Bosons with three-body repulsion on the dimerized chain at fixed chemical potential: moment bootstrap

Each site of the infinite dimerized chain (odd and even bonds alternate) holds any number of bosons, n = b†b. A site has 1 odd bond and 1 even bond.
H = −Σ_odd (b_i†b_j + h.c.) − 2 Σ_even (b_i†b_j + h.c.) + 8 Σ n_i(n_i − 1) + (8/3) Σ n_i(n_i − 1)(n_i − 2) − 6 Σ n_i.
Bound e, the lowest energy per site over all particle numbers.

Bounds and proved ranges are rounded outwards (lower ends down, upper ends up). Gaps come from the rounded bounds.

For a first lower bound, dropping (b_i − b_j)†(b_i − b_j) ≥ 0 from every bond leaves 8n(n − 1) + (8/3)n(n − 1)(n − 2) − 9n on each site. For n = 0, 1, 2, … this convex function starts 0, −9, −2, 37, so e ≥ −9.

Trial states give the upper bounds −6.0188 from a mean-field product with ⟨n⟩ = 0.99 and |⟨b⟩| = 0.36; −6.5377 from a product of clusters of 4 sites; −6.3249, −6.6034, −6.6035 and −6.6035 from matrix-product states of bond dimension 2, 4, 8 and 12.

The bootstrap works with the moments of a large periodic lattice's ground state, which stays a ground state when averaged over the space group, complex conjugation and the global phase. Let 1 be a neighbour of site 0 across an odd bond and 2 be a neighbour across an even bond, and average over the choices. Then
e = −6⟨n⟩ + 8⟨b†²b²⟩ + (8/3)⟨b†³b³⟩ − ⟨b₀†b₁⟩ − 2⟨b₀†b₂⟩.
Minimizing this under constraints that the ground state obeys gives a lower bound. For any operators O, the matrix ⟨O†O′⟩ is positive (positivity), and ⟨[H, O]⟩ = 0 (stationarity). As no O can lower the energy, the matrix G(O, O′) = ½⟨O†[H, O′] + O′†[H, O]⟩ is positive too (stability). For example,
G(b, b) = 6⟨n⟩ − 16⟨b†²b²⟩ − 8⟨b†³b³⟩ + ⟨b₀†b₁⟩ + 2⟨b₀†b₂⟩
G(b†, b†) = −6 + 26⟨n⟩ + 40⟨b†²b²⟩ + 8⟨b†³b³⟩ − ⟨b₀†b₁⟩ − 2⟨b₀†b₂⟩
G(n, n) = ⟨b₀†b₁⟩ + 2⟨b₀†b₂⟩
G(b², b²) = −4⟨b†²b²⟩ − 48⟨b†³b³⟩ − 16⟨b†⁴b⁴⟩ + 2⟨b₀†²b₀b₁⟩ + 4⟨b₀†²b₀b₂⟩
G(b†b², b†b²) = −10⟨b†²b²⟩ − 74⟨b†³b³⟩ − 56⟨b†⁴b⁴⟩ − 8⟨b†⁵b⁵⟩ + 2⟨b₀†²b₀b₁⟩ + 4⟨b₀†²b₀b₂⟩ + ⟨b₀†³b₀²b₁⟩ + 2⟨b₀†³b₀²b₂⟩
G(b†², b†²) = 8 + 304⟨n⟩ + 484⟨b†²b²⟩ + 176⟨b†³b³⟩ + 16⟨b†⁴b⁴⟩ − 4⟨b₀†b₁⟩ − 8⟨b₀†b₂⟩ − 2⟨b₀†²b₀b₁⟩ − 4⟨b₀†²b₀b₂⟩
G(b, b†b²) = −10⟨b†²b²⟩ − 32⟨b†³b³⟩ − 8⟨b†⁴b⁴⟩ + ⟨b₀†²b₀b₁⟩ + 2⟨b₀†²b₀b₂⟩

The first rung is positivity for the operators 1, b₀², b₀³, and b, b† and n on site 0 and its 2 neighbours. Later rungs add stationarity and stability, which grow with the moments in use, and these groups of operators with their adjoints (not counting any that the first rung has):
hops (16 operators): b_i†b_j, n_j on bonds with an end within two steps
far (24 operators): b within seven steps
two-step (6 operators): b_i†b_k for two-step paths that contain site 0
cubics (70 operators): b_i, n_i b_i, n_i b_j, b_i†b_j² on the hops' bonds
pairs (25 operators): b_i², b_i b_j there
quartics (37 operators): b_i†²b_i², b_i†²b_i b_j, n_i n_j there
integers: ⟨O†(n₀ − m)(n₀ − m − 1)O′⟩ is positive, for m = 0…3 and O of degree 2 or less
Each dual certificate is checked in interval arithmetic. Its residual is controlled by a priori bounds ⟨b†ᵏbᵏ⟩ ≤ 1.6, 0.88, 0.28, 0.15, … for k = 1, 2, …, which follow from G(bᵏ, bᵏ) ≥ 0.

Each row keeps the earlier constraints. Where there was a choice, the first column shows the gap that each candidate would leave, and the best was taken. Gaps to −6.6035 are relative to the size of the best trial state's hopping energy, which is 1.17.
gap if added | added | moments | largest matrix | e ≥ | gap | seconds (other candidates excluded)
– | first rung | 9 | 4 | −9.0313 | 208% | 0.02
– | stationarity and stability | 19 | 4 | −9.0313 | 208% | 0.03
hops 45%, far 208%, two-step 154%, cubics 14%, pairs 208%, quartics 203%, integers 205% | cubics | 221 | 38 | −6.7659 | 14% | 0.1
hops 5.4%, far 14%, two-step 12%, pairs 14%, quartics 6.8%, integers 11% | hops | 368 | 38 | −6.6671 | 5.4% | 0.3
far 5.2%, two-step 3.9%, pairs 5.4%, quartics 3.4%, integers 5.2% | quartics | 624 | 57 | −6.6435 | 3.4% | 0.6
far 3.2%, two-step 2.4%, pairs 2.9%, integers 3.0% | two-step | 654 | 63 | −6.6314 | 2.4% | 0.8
far 2.2%, pairs 1.8%, integers 1.8% | integers | 978 | 63 | −6.6242 | 1.8% | 2
far 1.6%, pairs 1.1% | pairs | 1156 | 63 | −6.6161 | 1.1% | 3
– | far | 1232 | 63 | −6.6148 | 0.97% | 4
The last rung has 75 stationarity equations. Its gap is 3.7% without hops, 3.6% without stability, 3.3% without quartics, 2.1% without two-step, 2.0% without cubics, 1.7% without integers, 1.6% without pairs, 1.1% without far and 1.0% without stationarity.

Some optimal moments of the first and last rungs follow. They are uncertified, and quantities at an optimum use their unrounded values. Extremizing a moment on the last rung, with the energy held below the best trial state's, proves a range for it. A dash marks a first-rung moment that isn't in e, or a range that wasn't calculated.
moment | first rung | last rung | proved range
⟨n⟩ | 1.062 | 0.999 | 0.992 to 1.007
⟨b†²b²⟩ | 0.066 | 0.075 | 0.066 to 0.090
⟨b₀†b₁⟩ | 1.062 | 0.290 | 0.241 to 0.333
⟨b₀†b₂⟩ | 1.062 | 0.467 | –
⟨n₀n₁⟩ | – | 0.981 | –
⟨b†³b³⟩ | 0.000 | 0.001 | –
The bounds leave open whether the density is exactly 1. In all, −6.6148 ≤ e ≤ −6.6035. Fitted to the last rung's moments, the operator A ≈ b₀ + 6.15n₀b₀ − 0.83 Σ_odd b_j − 1.86 Σ_even b_j + 0.063n₀ Σ_odd b_j + 0.23n₀ Σ_even b_j − 0.5 Σ_odd n_j b_j − 1.37 Σ_even n_j b_j has ⟨A†A⟩ = 0.012 before rounding, against 1.0 for its first term alone, so its square is a nearly tight constraint.

With stationarity, stability, cubics, hops and quartics added, at other chemical potentials:
coefficient of Σ n | e ≥ | trial state's e | ⟨n⟩
2 | −0.241 | −0.206 | 0.22 to 0.46
−2 | −2.75 | −2.61 | 0.71 to 1.01
−10 | −10.87 | −10.60 | 0.99 to 1.37
−14 | −16.23 | −15.46 | 1.14 to 1.76